A Schur complement for the spin-1 XXZ model on a star with three arms

The bonds ⟨ij⟩ are 1–2, 1–3, 1–4. H = Σ J [SᵢˣSⱼˣ + SᵢʸSⱼʸ + Δ SᵢᶻSⱼᶻ], in the sector whose total Sᶻ is N below its maximum. Enclose the lowest eigenvalue E₀ for
  (a) N = 4; J = 2; Δ = −1/2
  (b) N = 4; J = 2; Δ = 1
  (c) N = 4; J = 2; Δ = 4

Bounds, including intermediate ones, are rounded outwards (lower ones down, upper ones up). Percentages come from the rounded numbers as printed.

(a) Turn site 1 by π about z, which reverses the sign of the transverse terms (Marshall). Label each site by its number m of steps down from Sᶻ = 1, and write each coefficient as ψ times the root of the product of the binomial coefficients C(2, m). No off-diagonal element is positive, so by Perron–Frobenius some ground state is nonnegative and has every symmetry. Up to the site permutations (2 3 4) and (2 3), and flipping all spins, the amplitudes (with their weights) are ψ₁ on 2200 (6), ψ₂ on 2110 (24), ψ₃ on 1210 (24), ψ₄ on 1111 (16). The weight w counts the configurations that share an amplitude, times that product. H is symmetric for the squared norm Σ wψ², and ⟨H⟩ = Σ wψ(Hψ)/Σ wψ². On the amplitudes, H acts as
  (Hψ)₁ = ψ₁ − 8ψ₃
  (Hψ)₂ = ψ₂ − 4ψ₃ − 4ψ₄
  (Hψ)₃ = −2ψ₁ − 4ψ₂
  (Hψ)₄ = −6ψ₂

Single out ψ₃, which has the lowest diagonal entry. Call its index a, and write Hₐₖ for the coefficient of ψₖ in (Hψ)ₐ. The block Q of the other amplitudes has no positive off-diagonal element. So for any positive vector u, it exceeds the diagonal matrix of the ratios dₖ = (Qu)ₖ/uₖ by a sum of squares. Eliminating those amplitudes then proves H ≥ E, if E is below every dₖ and Σₖ HₐₖHₖₐ/(dₖ − E) ≤ Hₐₐ − E. With u = (1, …, 1) the ratios are 1, −3, −6, and E = −6.59 passes:
  16/(1 + 6.59) + 16/(−3 + 6.59) ≤ 6.5649 ≤ 6.59.

With u = (29, 29, 27) the ratios are 1, −79/29, −58/9, and E = −6.45 passes:
  16/(1 + 6.45) + 16/(−79/29 + 6.45) ≤ 6.4420 ≤ 6.45.

For an upper bound, ψ = (10, 10, 9, 9) has Hψ = (−62, −62, −60, −60) and ⟨H⟩ = (−3720 − 14880 − 12960 − 8640)/(600 + 2400 + 1944 + 1296) = −335/52 ≤ −6.4423. Ignoring the degeneracy H₃₃ = H₄₄, second-order perturbation theory, Hₐₐ − Σₖ HₐₖHₖₐ/(Hₖₖ − Hₐₐ), gives −16 − 16 = −32, provably too low.

Hence −6.45 ≤ E₀ ≤ −6.4423, a gap of 0.12% of the trial energy's depth below the best unsymmetrized configuration (at 0). Numerically (uncertified) E₀ ≈ −6.44622, so the upper bound has 51% of the slack.

(b) Now
  (Hψ)₁ = −2ψ₁ − 8ψ₃
  (Hψ)₂ = −2ψ₂ − 4ψ₃ − 4ψ₄
  (Hψ)₃ = −2ψ₁ − 4ψ₂
  (Hψ)₄ = −6ψ₂

Single out ψ₁. With u = (4, 3, 3) the ratios are −8, −16/3, −8, and E = −8.01 passes:
  16/(−16/3 + 8.01) ≤ 5.9776 ≤ −2 + 8.01 = 6.01.

For an upper bound, ψ = (4, 4, 3, 3) has Hψ = (−32, −32, −24, −24) and ⟨H⟩ = (−768 − 3072 − 1728 − 1152)/(96 + 384 + 216 + 144) = −8. Ignoring the degeneracy H₁₁ = H₂₂, second-order perturbation theory gives −2 − 8 = −10, provably too low.

Hence −8.01 ≤ E₀ ≤ −8, a gap of 0.17% of the trial energy's depth below the best unsymmetrized configuration (at −2). Numerically E₀ ≈ −8.0000, so the lower bound has all of the slack.

(c) Now
  (Hψ)₁ = −8ψ₁ − 8ψ₃
  (Hψ)₂ = −8ψ₂ − 4ψ₃ − 4ψ₄
  (Hψ)₃ = −2ψ₁ − 4ψ₂
  (Hψ)₄ = −6ψ₂

Single out ψ₁. With u = (2, 1, 1) the ratios are −12, −8, −12, and E = −12.01 passes:
  16/(−8 + 12.01) ≤ 3.9901 ≤ −8 + 12.01 = 4.01.

For an upper bound, ψ = (2, 2, 1, 1) has Hψ = (−24, −24, −12, −12) and ⟨H⟩ = (−288 − 1152 − 288 − 192)/(24 + 96 + 24 + 16) = −12. Ignoring the degeneracy H₁₁ = H₂₂, second-order perturbation theory gives −8 − 2 = −10, provably too high.

Hence −12.01 ≤ E₀ ≤ −12, a gap of 0.25% of the trial energy's depth below the best unsymmetrized configuration (at −8). Numerically E₀ ≈ −12.0000, so the lower bound has all of the slack.